The anatomy of a DQG certificate for 1,2-dioxetane (C₂H₄O₂), (10e, 10o)

The model geometry is C2v, with these bond lengths in Å: C1–C2 1.52; C1–O2, C2–O1 1.44; O1–O2 1.43; C1–H1, C1–H2, C2–H3, C2–H4 1.09. Angle: H1–C1–C2 117°. Dihedrals: H1–C1–C2–O1 −113°, O2–C1–C2–O1 0°. H is the Coulomb Hamiltonian of 10 electrons in the 10 natural orbitals of a ¹A₁ CASSCF/cc-pVDZ solution, with 11 inner orbitals (5 a₁, 1 a₂, 1 b₁, 4 b₂) kept full. This finite model is defined by its integrals in double precision, and its lower bounds say nothing about the continuum.

Orbitals (C2v labels; main atomic weights):
1 (a₁): σ(C–C, C–H); C 2s 48%, H 1s 34%
2 (b₂): σ(C–H); H 1s 43%, C 2s 28%
3 (b₁): σ(C–H); C 2p 60%, H 1s 39%
4 (a₂): σ(C–H); H 1s 50%, C 2p 49%
5 (a₁): σ(C1–C2); C 2p 84%, H 1s 12%
6 (b₂): σ*(C1–C2); C 2p 54%, C 2s 38%
7 (b₁): σ*(C–H); H 1s 58%, C 2p 33%
8 (a₁): σ*(C–H); H 1s 51%, C 2s 27%
9 (a₂): σ*(C–H); H 1s 48%, C 2p 46%
10 (b₂): σ*(C–C, C–H); H 1s 51%, C 2p 34%

The determinant Φ with occupations |2222200000⟩ lies at −227.6475 hartree. E is H's lowest singlet eigenvalue, in millihartree (mEh) from there, and −E will be called the correlation energy. Which spin and symmetry blocks of the D, Q and G conditions carry the lower bound, and which squares hold its slack?

Energy bounds are rounded outwards (lower ones down, upper ones up). The gaps and percentages that follow come from the printed numbers, except the channels' shares in Φ and Ψ, which are rounded to add up to 100%.

⟨H⟩ is linear in the one- and two-electron density matrices (the moments), so its minimum under conditions that every state obeys is a lower bound, here certified in interval arithmetic. The minimizing moments are called the optimum. With annihilators a, occupations n = a†a and their total N, ⟨B†B⟩ ≥ 0 for any linear combination B of monomials aa (D), a†a† (Q) or a†a (G). For aaa (T1) or a†aa (T2), the three-electron terms cancel in ⟨B†B + BB†⟩ ≥ 0. T2′ is ⟨B†B + CC†⟩ ≥ 0, where C is of type a†aa and B adds single annihilators to it. The moments are spin-invariant, and obey the sum rules ⟨X(N − 10)⟩ = ⟨XS_z⟩ = 0 for X = 1 or a†a. So the 10 electrons form 15 singlet and 30 triplet pairs, as do the 10 holes. The singlet operators are P(p,q) = (a_p↑a_q↓ + a_q↑a_p↓)/√2, P(p,p) = a_p↑a_p↓ and C(p,q) = (a†_p↑a_q↑ + a†_p↓a_q↓)/√2, and the triplets are represented by R(p,q) = a_p↑a_q↑ and M(p,q) = a†_p↑a_q↓. Each condition thus splits into a singlet and a triplet channel, which are matrices with a row for each operator.

Full CI (4,936 ¹A₁ functions) gives a state Ψ with the leading weights |2222200000⟩ 0.950, |2211201010⟩ 0.0044, |2222020000⟩ 0.0041, |1222120000⟩ 0.0022, |2122100101⟩ 0.0019, |2121201100⟩ 0.0018 and occupations 1.985, 1.982, 1.979, 1.977, 1.975, 0.023, 0.021, 0.020, 0.020, 0.019. Ψ proves E ≤ −100.223 and is numerically exact, so a lower bound's gap to that is its own slack. DQG gives E ≥ −111.75 in 0.5 s, a gap of 11.527 mEh, or 12% of the correlation energy.

The multipliers found write H − L = Σ w B†B, with L the bound and w ≥ 0 in mEh, up to the sum rules and the spin average. So in Φ the squares add up to −L = 111.75 mEh. These are the largest, with the leading terms of each normalized B (all such details are uncertified).
block | terms of B that annihilate Φ | its other terms | w | ⟨B†B⟩ in Φ | product
G singlet A₁ | 0.46 C(4,9) + 0.46 C(3,7) + 0.41 C(2,10) + … | −0.13 C(5,5) + 0.08 C(9,4) + 0.07 C(7,3) + 0.07 C(4,4) + 0.06 C(10,2) + … | 1199 | 0.020 | 24.0
G singlet B₂ | 0.37 C(5,6) − 0.31 C(8,10) − 0.29 C(10,8) + … | 0.06 C(6,5) − 0.04 C(9,3) + 0.04 C(8,2) + 0.03 C(6,1) + 0.03 C(10,5) + … | 2047 | 0.0093 | 19.0
G singlet B₂ | 0.45 C(4,7) + 0.44 C(3,9) − 0.43 C(2,8) + … | −0.05 C(6,5) − 0.05 C(8,2) + 0.05 C(7,4) + 0.05 C(9,3) − 0.05 C(10,5) + … | 931 | 0.016 | 14.9
G triplet B₂ | 0.40 M(3,9) − 0.38 M(5,6) + 0.32 M(4,7) + … | 0.06 M(6,5) − 0.06 M(7,4) − 0.04 M(9,3) + 0.04 M(10,5) + 0.04 M(6,1) + … | 482 | 0.014 | 6.75
That is 58% of the sum.

In Ψ they add up to the gap, and the bound would be exact if every B annihilated Ψ. These are the largest there.
block | terms of B that annihilate Φ | its other terms | w | ⟨B†B⟩ in Ψ | product
G singlet B₁ | 0.55 C(3,5) + 0.37 C(4,6) − 0.36 C(9,6) + … | −0.03 C(7,5) − 0.02 C(9,2) − 0.02 C(7,1) + 0.01 C(10,4) + … | 231 | 0.0035 | 0.809
G singlet A₂ | 0.43 C(5,4) − 0.41 C(4,5) − 0.37 C(6,7) + … | none above 0.01 | 175 | 0.0033 | 0.578
G singlet A₁ | 0.56 C(1,5) + 0.43 C(6,6) + 0.31 C(2,10) + … | 0.28 C(5,5) − 0.16 C(2,2) − 0.11 C(4,4) − 0.06 C(3,3) + 0.05 C(1,1) + … | 600 | 0.00095 | 0.570
G singlet A₁ | 0.46 C(5,8) + 0.44 C(2,6) + 0.38 C(2,10) + … | −0.15 C(5,5) + 0.10 C(3,3) + 0.08 C(4,4) + 0.04 C(6,2) − 0.03 C(7,3) + … | 212 | 0.0023 | 0.488
That is 21% of the sum.

Each channel's share of those two sums, over all its squares before rounding, and the bound without it:
channel | rows | in Φ | in Ψ | E ≥ without it | factor on the gap
D singlet | 55 | 8% | 6% | −114.48 | ×1.24
D triplet | 45 | < 1% | 7% | −111.90 | ×1.01
Q singlet | 55 | 10% | 8% | −115.29 | ×1.31
Q triplet | 45 | < 1% | 1% | −111.76 | ×1.00
G singlet | 100 | 63% | 59% | −1169 | ×92.7
G triplet | 100 | 19% | 19% | −127.1 | ×2.33

Without the G singlet, the optimum violates G, for example on orbitals 3, 4 [σ(C–H)], 7, 8, 9 [σ*(C–H)] and 10 [σ*(C–C, C–H)]. Take B₁ = a†₉↑a₇↑, B₂ = a†₈↓a₁₀↓ and B₃ = a†₃↑a₄↑.
rounded mean of | Ψ | optimum
B₁†B₁ = n₇↑(1−n₉↑) = n₇↑ − n₇↑n₉↑ | 0.010 | 0.245
B₂†B₂ = (1−n₈↓)n₁₀↓ = n₁₀↓ − n₈↓n₁₀↓ | 0.009 | 0.164
B₃†B₃ = (1−n₃↑)n₄↑ = n₄↑ − n₃↑n₄↑ | 0.010 | 0.141
B₁†B₂ = a†₇↑a₉↑a†₈↓a₁₀↓ = a†₇↑a†₈↓a₁₀↓a₉↑ | −0.002 | 0.283
B₁†B₃ = a†₇↑a₉↑a†₃↑a₄↑ = a†₃↑a†₇↑a₉↑a₄↑ | −0.004 | −0.266
B₂†B₃ = a†₁₀↓a₈↓a†₃↑a₄↑ = a†₃↑a†₁₀↓a₈↓a₄↑ | 0.002 | 0.235
For B = B₁ − B₂ + B₃, the last column gives ⟨B†B⟩ = 0.245 + 0.164 + 0.141 − 2×0.283 − 2×0.266 − 2×0.235 = −1.018, against 0.021 in Ψ.

Without the G triplet, the optimum violates G, for example on orbitals 3, 4 [σ(C–H)]. Take B₁ = a†₄↑a₃↓ and B₂ = a†₃↑a₄↓.
rounded mean of | Ψ | optimum
B₁†B₁ = n₃↓(1−n₄↑) = n₃↓ − n₃↓n₄↑ | 0.008 | 0.003
B₂†B₂ = (1−n₃↑)n₄↓ = n₄↓ − n₃↑n₄↓ | 0.007 | 0.002
B₁†B₂ = a†₃↓a₄↑a†₃↑a₄↓ = −a†₃↑a†₃↓a₄↓a₄↑ | −0.003 | −0.007
In the last column the cross term's size exceeds the Cauchy–Schwarz limit √(0.003×0.002) = 0.002. For B = B₁ + B₂, ⟨B†B⟩ = 0.003 + 0.002 − 2×0.007 = −0.009, against 0.009 in Ψ.

Without the Q singlet, the optimum violates Q, for example on orbitals 1 [σ(C–C, C–H)] and 6 [σ*(C1–C2)]. Take B₁ = a†₆↑a†₆↓ and B₂ = a†₁↑a†₁↓.
rounded mean of | Ψ | optimum
B₁†B₁ = (1−n₆↑)(1−n₆↓) = 1 − n₆↑ − n₆↓ + n₆↑n₆↓ | 0.9846 | 0.9850
B₂†B₂ = (1−n₁↑)(1−n₁↓) = 1 − n₁↑ − n₁↓ + n₁↑n₁↓ | 0.0016 | −0.0004
B₁†B₂ = a₆↓a₆↑a†₁↑a†₁↓ = a†₁↑a†₁↓a₆↓a₆↑ | −0.0254 | −0.0451
The last column's −0.0004 for B₂ is already impossible, and the cross term makes it worse. For B = B₁ + 13B₂, ⟨B†B⟩ = 0.9850 − 169×0.0004 − 26×0.0451 = −0.2552, against 0.5946 in Ψ.

Without the D singlet, the optimum violates D, for example on orbitals 6 [σ*(C1–C2)] and 8 [σ*(C–H)]. Take B₁ = a₆↓a₆↑ and B₂ = a₈↓a₈↑.
rounded mean of | Ψ | optimum
B₁†B₁ = n₆↑n₆↓ | 0.0074 | 0.0083
B₂†B₂ = n₈↑n₈↓ | 0.0027 | 0.0000
B₁†B₂ = a†₆↑a†₆↓a₈↓a₈↑ | 0.0011 | −0.0060
In the last column B₂ has a mean square of about zero, which by Cauchy–Schwarz leaves no room for such a cross term. For B = B₁ + 2B₂, ⟨B†B⟩ = 0.0083 + 4×0.0000 − 4×0.0060 = −0.0157, against 0.0226 in Ψ.

Dropping a single symmetry block of G gives these lower bounds, and factors on the gap.
symmetry | rows | singlet | triplet
A₁ | 26 | −266.4 (×14.4) | −116.56 (×1.42)
A₂ | 24 | −126.9 (×2.31) | −113.05 (×1.11)
B₁ | 24 | −131.3 (×2.70) | −113.06 (×1.11)
B₂ | 26 | −1090 (×85.9) | −124.9 (×2.14)

Adding three-index channels to DQG, one at a time:
added | rows | E ≥ | gap closed | seconds
T1 doublet | 330 | −103.29 | 73% | 1.3
T1 quartet | 120 | −109.76 | 17% | 0.6
T2′ doublet | 1010 | −100.442 | 98% | 8.9
T2′ quartet | 450 | −103.46 | 72% | 1.7
all four | 1910 | −100.442 | 98% | 15